Bounds on the addition energy of a pentagonal pyramid in the Hubbard model

The six sites have one orbital each, and the 10 bonds are 1–2–3–4–5–6, 1–5, 1–6, 2–6, 3–6 and 4–6. The Hamiltonian is H = −t Σ hᵢⱼ + U Σ nᵢ↑nᵢ↓, where hᵢⱼ = Σσ (c†ᵢσ cⱼσ + h.c.) hops along a bond. Here t = 1 and U = 12, so energies are in units of t.

E(N) is the lowest energy of this finite lattice model with N electrons and any spin. We bound Δ = E(6) + E(4) − 2E(5).

Bounds are rounded outwards (lower ones down, upper ones up). Differences and percentages come from the printed numbers.

The one-electron levels are −3.4495, −0.6180 (twice), 1.4495 and 1.6180 (twice), so five free electrons leave an open shell, with three in the two orbitals at −0.6180.

energy | N = 4 | N = 5 | N = 6 | second difference
free electrons | −8.1350 | −8.7530 | −9.3710 | 0.0000
least interaction energy | 0 | 0 | 0 | 0
best determinant found (upper bounds) | −4.463 | −2.966 | −1.154 | 0.315
numerical eigenvector (upper bounds) | −5.727 | −4.236 | −1.602 | 1.143

The numerical eigenvectors have spins 1, 1/2 and 0. To prove Δ > 0, lower bounds on E(4) and E(6) must add up to more than 2×(−4.236) = −8.472. For each N we minimize ⟨H⟩ over moments for which ⟨A†B⟩ is a positive semidefinite matrix and ⟨A†(Σnᵢ − N)⟩ = 0, averaging over the 10 permutations of the sites that preserve H, and verify the dual solution in interval arithmetic. For N = 5 every multiplet has a member with total Sᶻ = ½, so that is fixed too. Operators that lead to an impossible sector are set to annihilate the state. Rung 0 draws A and B from 1, cᵢσ, nᵢ, nᵢ↑nᵢ↓, cᵢ↑cᵢ↓ and the spins Sᵢ, and each later rung adds a family, all together with adjoints, spin-rotated images and i ↔ j.

rung | added | most moments | seconds | E(4) ≥ | E(5) ≥ | E(6) ≥ | Δ ≥ | Δ ≤
0 | – | 39 | 0.1 | −8.136 | −8.754 | −8.945 | −8.609 | 10.179
1 | nᵢ↓cᵢ↑ on the 6 sites | 53 | 0.1 | −6.949 | −5.140 | −2.823 | −1.300 | 2.951
2 | Sᶻᵢcⱼ↑ + S⁻ᵢcⱼ↓ on the 10 bonds | 127 | 0.3 | −6.140 | −4.738 | −1.855 | 0.477 | 2.147
3 | Sᶻᵢcₖ↑ + S⁻ᵢcₖ↓ on the 5 pairs i, k two bonds apart | 181 | 0.4 | −5.950 | −4.577 | −1.727 | 0.795 | 1.825
4 | three-site density matrices, ρ ⪰ 0 on the 15 connected triples | 403 | 1.1 | −5.896 | −4.513 | −1.720 | 0.856 | 1.697
5 | c†ᵢσ cⱼσ′ and cᵢσ cⱼσ′ on the 10 bonds | 437 | 1.4 | −5.896 | −4.497 | −1.717 | 0.859 | 1.665
6 | nᵢcⱼ↑ on the 10 bonds | 504 | 2.3 | −5.851 | −4.472 | −1.711 | 0.910 | 1.615
7 | S⁺ᵢcⱼ↓ on the 10 bonds | 583 | 7.7 | −5.851 | −4.440 | −1.707 | 0.914 | 1.551
8 | the spin-½ parts of c†cc, one factor per site, on the 15 connected triples | 1049 | 66 | −5.740 | −4.341 | −1.660 | 1.072 | 1.353

Rung 2 is the first to prove Δ > 0. By the last, five electrons are favoured over both 4 and 6 for every chemical potential between −4.236 + 5.740 = 1.504 and −1.660 + 4.236 = 2.576. Rung 2 shows that the determinants' 0.315 is too low. The last brackets on the three energies are 0.013, 0.105 and 0.058 wide, which makes that on Δ 0.281 wide, or 25% of the trial states' |Δ|.

Rung 8 gives these bounds when it is told less about the sector.

rung 8 with | E(4) ≥ | E(5) ≥ | E(6) ≥ | Δ ≥ | Δ ≤
no condition on Sᶻ | −5.740 | −4.429 | −1.660 | 1.072 | 1.529
only ⟨Σnᵢ⟩ = N | −5.748 | −4.444 | −1.660 | 1.064 | 1.559

These are some of the last rung's uncertified moments, with the symmetry-averaged trial states' in brackets.

moment | N = 4 | N = 5 | N = 6
⟨n₁⟩ | 0.678 (0.678) | 0.866 (0.868) | 0.998 (0.999)
⟨n₆⟩ | 0.610 (0.612) | 0.669 (0.658) | 1.008 (1.007)
Σ⟨nᵢ↑nᵢ↓⟩ | 0.068 (0.070) | 0.099 (0.102) | 0.125 (0.119)

Around other electron numbers, rung 8 gives:

N | E(N) ≥ | E(N) ≤ | Δ ≥ | trial Δ | Δ ≤
2 | −5.977 | −5.976 | – | – | –
3 | −5.924 | −5.923 | 0.129 | 0.143 | 0.145
4 | −5.740 | −5.727 | 1.189 | 1.295 | 1.321
5 | −4.341 | −4.236 | 1.072 | 1.143 | 1.353
6 | −1.660 | −1.602 | 6.837 | 7.092 | 7.208
7 | 7.974 | 8.124 | 1.224 | 1.383 | 1.683
8 | 19.132 | 19.233 | 0.822 | 0.973 | 1.175
9 | 31.314 | 31.315 | – | – | –